A parabolic quantum dot with Rashba coupling in a magnetic field

An electron in the continuum plane has H = ½π² + ½r² + 2(σ_xπ_y − σ_yπ_x) + σ_z, with π = p + 0.75(−y, x) for a field B = 1.5, Pauli matrices σ and ħ = m = e = 1. Enclose E, the lowest level with J = L_z + σ_z/2 = 3/2.

Bounds, including intermediate ones, are rounded outwards (lower ones down, upper ones up). Relative gaps come from the printed numbers.

The Fock–Darwin frequencies are Ω = √(1 + 0.5625) = 1.25 and Ω ± B/2 = 2 and 0.5. With n₊ and n₋ circular quanta, L_z = n₊ − n₋ and the energy is 1.25 + 2n₊ + ½n₋ + σ_z. The coupling raises n₊ while turning ↑ to ↓, with the squared element (2·2)²(n₊ + 1)/1.25 = 12.8(n₊ + 1), and raises n₋ while turning ↓ to ↑, with 0.8(n₋ + 1). The sector is a chain with energies aᵢ and bonds bᵢ from i to i + 1:
i | n₊, n₋, spin | aᵢ | bᵢ²
0 | 1, 0, ↑ | 4.25 | 25.6
1 | 2, 0, ↓ | 4.25 | 0.8
2 | 2, 1, ↑ | 6.75 | 38.4
3 | 3, 1, ↓ | 6.75 | 1.6
4 | 3, 2, ↑ | 9.25 | 51.2
5 | 4, 2, ↓ | 9.25 | 2.4
6 | 4, 3, ↑ | 11.75 | 64
7 | 5, 3, ↓ | 11.75 | 3.2
8 | 5, 4, ↑ | 14.25 | 76.8
9 | 6, 4, ↓ | 14.25 | 4

Read as a gauge field, the coupling costs 4, and the diamagnetic inequality gives H ≥ 1 − 4 − 1 = −4. Completing a square on each mode instead leaves 1.25 + 1 − 6.4 for ↑ and 1.25 − 1 − 1.6 for ↓, so H ≥ −4.15.

Cutting the chain gives upper bounds. For lower bounds, Cauchy–Schwarz trades each bond b of the tail for shifts −w and −b²/w of its two sites. If the tail then stays above ε, there are at most as many levels below ε as negative pivots dᵢ = aᵢ − ε − bᵢ²/dᵢ₊₁.

Keep 4 sites, with w alternating between 0.32 and 5.2 from b₃ on. Site 4 becomes 9.25 − 5.2 − 1.6/0.32 ≥ −0.950, and site 5 becomes 9.25 − 0.32 − 51.2/5.2 ≥ −0.917. Every two sites these rise by 0 and 0.038. At ε = −0.971:
  d₃ = 7.721 − 0.32 ≈ 7.401
  d₂ = 7.721 − 38.4/7.401 ≈ 2.5325
  d₁ = 5.221 − 0.8/2.5325 ≈ 4.90511
  d₀ = 5.221 − 25.6/4.90511 ≈ 0.0020
With no negative pivots, E ≥ −0.971. The plain cut at ε = −0.958 has
  d₃ = 7.708
  d₂ = 7.708 − 38.4/7.708 ≈ 2.72616
  d₁ = 5.208 − 0.8/2.72616 ≈ 4.91455
  d₀ = 5.208 − 25.6/4.91455 ≈ −0.0010
With one negative pivot, E ≤ −0.958.

Keep 8 sites, with w alternating between 0.32 and 5.2 from b₇ on. Site 8 becomes 14.25 − 5.2 − 3.2/0.32 ≥ −0.9500000, and site 9 becomes 14.25 − 0.32 − 76.8/5.2 ≥ −0.8392308. Every two sites these rise by 0 and 0.038. At ε = −0.9700204:
  d₇ = 12.7200204 − 0.32 ≈ 12.4000204
  d₆ = 12.7200204 − 64/12.4000204 ≈ 7.558739
  d₅ = 10.2200204 − 2.4/7.558739 ≈ 9.9025071
  d₄ = 10.2200204 − 51.2/9.9025071 ≈ 5.0496126
  d₃ = 7.7200204 − 1.6/5.0496126 ≈ 7.40316441
  d₂ = 7.7200204 − 38.4/7.40316441 ≈ 2.53304928
  d₁ = 5.2200204 − 0.8/2.53304928 ≈ 4.904195514
  d₀ = 5.2200204 − 25.6/4.904195514 ≈ 0.00000013
With no negative pivots, E ≥ −0.9700204. The plain cut at ε = −0.9700132 has
  d₇ = 12.7200132
  d₆ = 12.7200132 − 64/12.720013 ≈ 7.688572
  d₅ = 10.2200132 − 2.4/7.688572 ≈ 9.9078616
  d₄ = 10.2200132 − 51.2/9.9078616 ≈ 5.05239964
  d₃ = 7.7200132 − 1.6/5.05239964 ≈ 7.403331996
  d₂ = 7.7200132 − 38.4/7.403331996 ≈ 2.533159494
  d₁ = 5.2200132 − 0.8/2.533159494 ≈ 4.904202055
  d₀ = 5.2200132 − 25.6/4.904202055 ≈ −0.00000011
With one negative pivot, E ≤ −0.9700132.

In exact arithmetic, with gaps relative to the oscillator energy 1.25:
sites | first w | lower | upper | relative gap | seconds
1 | 5.3 | −1.1 | 4.3 | 4.3 | 0.04
2 | 0.32 | −0.98 | −0.80 | 0.14 | 0.04
3 | 5.2 | −0.98 | −0.86 | 0.096 | 0.04
4 | 0.32 | −0.971 | −0.958 | 0.010 | 0.04
5 | 5.2 | −0.9701 | −0.9638 | 0.0050 | 0.04
6 | 0.32 | −0.97003 | −0.96962 | 3.3e-4 | 0.04
8 | 0.32 | −0.9700204 | −0.9700132 | 5.8e-6 | 0.04
10 | 0.32 | −0.970020296 | −0.970020217 | 6.3e-8 | 0.04

The eigenstate's weights on sites 0 to 7 are about 0.43494, 0.46295, 0.05772, 0.04044, 0.00254, 0.00133, 5.6e-5 and 2.3e-5 (uncertified). They give ⟨σ_z⟩ ≈ −0.009.

The lowest level at six values of J:
J | without the coupling | lower | upper
3/2 | 4.25 | −0.97003 | −0.97002
1/2 | 2.25 | −1.53803 | −1.53802
−1/2 | 0.25 | −1.39512 | −1.39511
−3/2 | 0.75 | −1.16677 | −1.16676
−5/2 | 1.25 | −0.89563 | −0.89562
−7/2 | 1.75 | −0.59747 | −0.59746
Of these, J = 1/2 is the lowest.